Effective mass along ∇x from the ground state's density, in a hexagonal lattice with plane group p3

In the infinite continuum, H = −∇² + (∇²√ρ)/√ρ has ground state √ρ, where

ρ = 1 + 0.15 C₁ + 0.2 C₂
C₁ = sin x − sin y − sin(x − y)
C₂ = sin(2x − y) − sin(x − 2y) − sin(x + y)

The coordinates are the phases of the reciprocal basis vectors, in which ∇² = ∂x² + ∂x∂y + ∂y². For small k along ∇x the lowest band is φ|k|². Bound φ = m/m*, which is also a mean-field condensate's superfluid fraction at this density.

Bounds are rounded outwards (lower ones down, upper ones up). Percentages come from the printed numbers.

For periodic u, the state √ρ exp(iκ(x + u)) has energy κ²J, where J = ⟨ρ|∇(x + u)|²⟩ is a mean over the cell. The best u is exact to order κ², so φ = min J. Subdividing the cell proves 0.44 ≤ ρ ≤ 1.56, so φ ≥ 0.44. By Cauchy–Schwarz, any conserved current also gives a lower bound. A uniform one gives φ ≥ 1/⟨1/ρ⟩ ≥ 0.89. At fixed x, ρ averages to 1 + 0.15 sin x, so the best u(x) gives the harmonic mean of that, φ ≤ 0.989.

Any u has a residual r = ∇·ρ∇(x + u), and correcting it would lower J by exactly ⟨r (−∇·ρ∇)⁻¹ r⟩. Replacing ρ there by its extremes puts the minimum between J − R/0.44 and J − R/1.56, where R = ⟨r (−∇²)⁻¹ r⟩. These 24 waves are needed, with −∇²f = tf:

wave | t | mean square
f₁ = cos x | 1 | 1/2
f₂ = cos(x − y) | 1 | 1/2
f₃ = cos y | 1 | 1/2
f₄ = cos(2x − y) | 3 | 1/2
f₅ = cos(x + y) | 3 | 1/2
f₆ = sin x | 1 | 1/2
f₇ = sin(x − y) | 1 | 1/2
f₈ = sin y | 1 | 1/2
f₉ = sin(2x − y) | 3 | 1/2
f₁₀ = sin(x + y) | 3 | 1/2
f₁₁ = sin(x − 2y) | 3 | 1/2
f₁₂ = sin 2x | 4 | 1/2
f₁₃ = sin(2x − 2y) | 4 | 1/2
f₁₄ = sin 2y | 4 | 1/2
f₁₅ = sin(3x − y) | 7 | 1/2
f₁₆ = sin(3x − 2y) | 7 | 1/2
f₁₇ = sin(2x + y) | 7 | 1/2
f₁₈ = sin(2x − 3y) | 7 | 1/2
f₁₉ = sin(x + 2y) | 7 | 1/2
f₂₀ = sin 3x | 9 | 1/2
f₂₁ = sin(3x − 3y) | 9 | 1/2
f₂₂ = sin 3y | 9 | 1/2
f₂₃ = sin(4x − 2y) | 12 | 1/2
f₂₄ = sin(2x + 2y) | 12 | 1/2

∇x·∇C₁ = f₁ − 0.5 f₂ − 0.5 f₃ and ∇x·∇C₂ = 1.5 f₄ − 1.5 f₅. So u = 0 has r = 0.15 f₁ − 0.075 f₂ − 0.075 f₃ + 0.3 f₄ − 0.3 f₅ and R = 0.15²×(1/2)/1 + 0.075²×(1/2)/1 + 0.075²×(1/2)/1 + 0.3²×(1/2)/3 + 0.3²×(1/2)/3 ≈ 0.04688, giving 0.893 ≤ φ ≤ 0.970. Next vary u in f₁, f₂, f₄ and f₅.

−∇·(C₁∇f₁) = (1/4) f₇ + (1/4) f₈ − (3/4) f₉ − (3/4) f₁₀ + f₁₂
−∇·(C₂∇f₁) = −(1/4) f₇ + (1/4) f₈ − (1/2) f₁₃ + (1/2) f₁₄ + (5/4) f₁₅ − (5/4) f₁₇
−∇·(C₁∇f₂) = −(1/4) f₆ + (1/4) f₈ + (3/4) f₉ + (3/4) f₁₁ − f₁₃
−∇·(C₂∇f₂) = −(1/4) f₆ − (1/4) f₈ − (1/2) f₁₂ − (1/2) f₁₄ + (5/4) f₁₆ − (5/4) f₁₈
−∇·(C₁∇f₄) = (3/4) f₆ − (3/4) f₇ − (3/2) f₁₂ + (3/2) f₁₃ + (9/4) f₁₅ − (9/4) f₁₆
−∇·(C₂∇f₄) = (3/4) f₁₀ + (3/4) f₁₁ − (9/4) f₂₀ − (9/4) f₂₁ + 3 f₂₃
−∇·(C₁∇f₅) = (3/4) f₆ − (3/4) f₈ − (3/2) f₁₂ + (3/2) f₁₄ + (9/4) f₁₇ − (9/4) f₁₉
−∇·(C₂∇f₅) = −(3/4) f₉ + (3/4) f₁₁ + (9/4) f₂₀ + (9/4) f₂₂ − 3 f₂₄

With coefficients c₁, c₂, c₄ and c₅, J = 1 − 0.15 c₁ + 0.075 c₂ − 0.3 c₄ + 0.3 c₅ + 0.5 c₁² + 0.5 c₂² + 1.5 c₄² + 1.5 c₅². Near its minimum, u = 0.15 f₁ − 0.07 f₂ + 0.1 f₄ − 0.1 f₅ has J ≈ 0.95595 and
r = −0.005 f₂ − 0.075 f₃ − 0.006125 f₆ + 0.013125 f₇ − 0.02525 f₈ + 0.00975 f₉ + 0.001875 f₁₀ + 0.007875 f₁₁ − 0.0295 f₁₂ − 0.018 f₁₃ + 0.0005 f₁₄ − 0.07125 f₁₅ + 0.05125 f₁₆ + 0.07125 f₁₇ − 0.0175 f₁₈ − 0.03375 f₁₉ + 0.09 f₂₀ + 0.045 f₂₁ + 0.045 f₂₂ − 0.06 f₂₃ − 0.06 f₂₄.
Then R ≈ 0.00542 (its largest parts being 52% from f₃, 8.3% from f₂₀ and 6.7% from f₁₅), so 0.9436 ≤ φ ≤ 0.9525. The best u has the symmetry of ∇x·∇ρ, and all such waves up to a cutoff give:

symmetrized waves in u | J ≤ | φ ≥ | φ ≤ | width/(1 − φ) | time
12 with t ≤ 3 | 0.9526 | 0.9473 | 0.9511 | 7.6% | 1 ms
30 with t ≤ 7 | 0.9512 | 0.9486 | 0.9505 | 3.8% | 9 ms
72 with t ≤ 19 | 0.949998 | 0.949884 | 0.949966 | 0.16% | 2 ms
162 with t ≤ 43 | 0.94994082 | 0.94993950 | 0.94994045 | 0.0019% | 11 ms

So 1.0526975 ≤ m*/m ≤ 1.0526987. Second order in ρ − 1 gives 1 − 0.04688, which is provably too high, by about 6.4% of 1 − φ.

Changing the modulation gives:

ρ | second order | certified φ
1 + 0.075 C₁ + 0.1 C₂ | 0.9883 | [0.9881, 0.9882]
1 + 0.2 C₂ | 0.9700 | [0.9688, 0.9689]
1 + 0.15 C₁ | 0.9831 | [0.9827, 0.9828]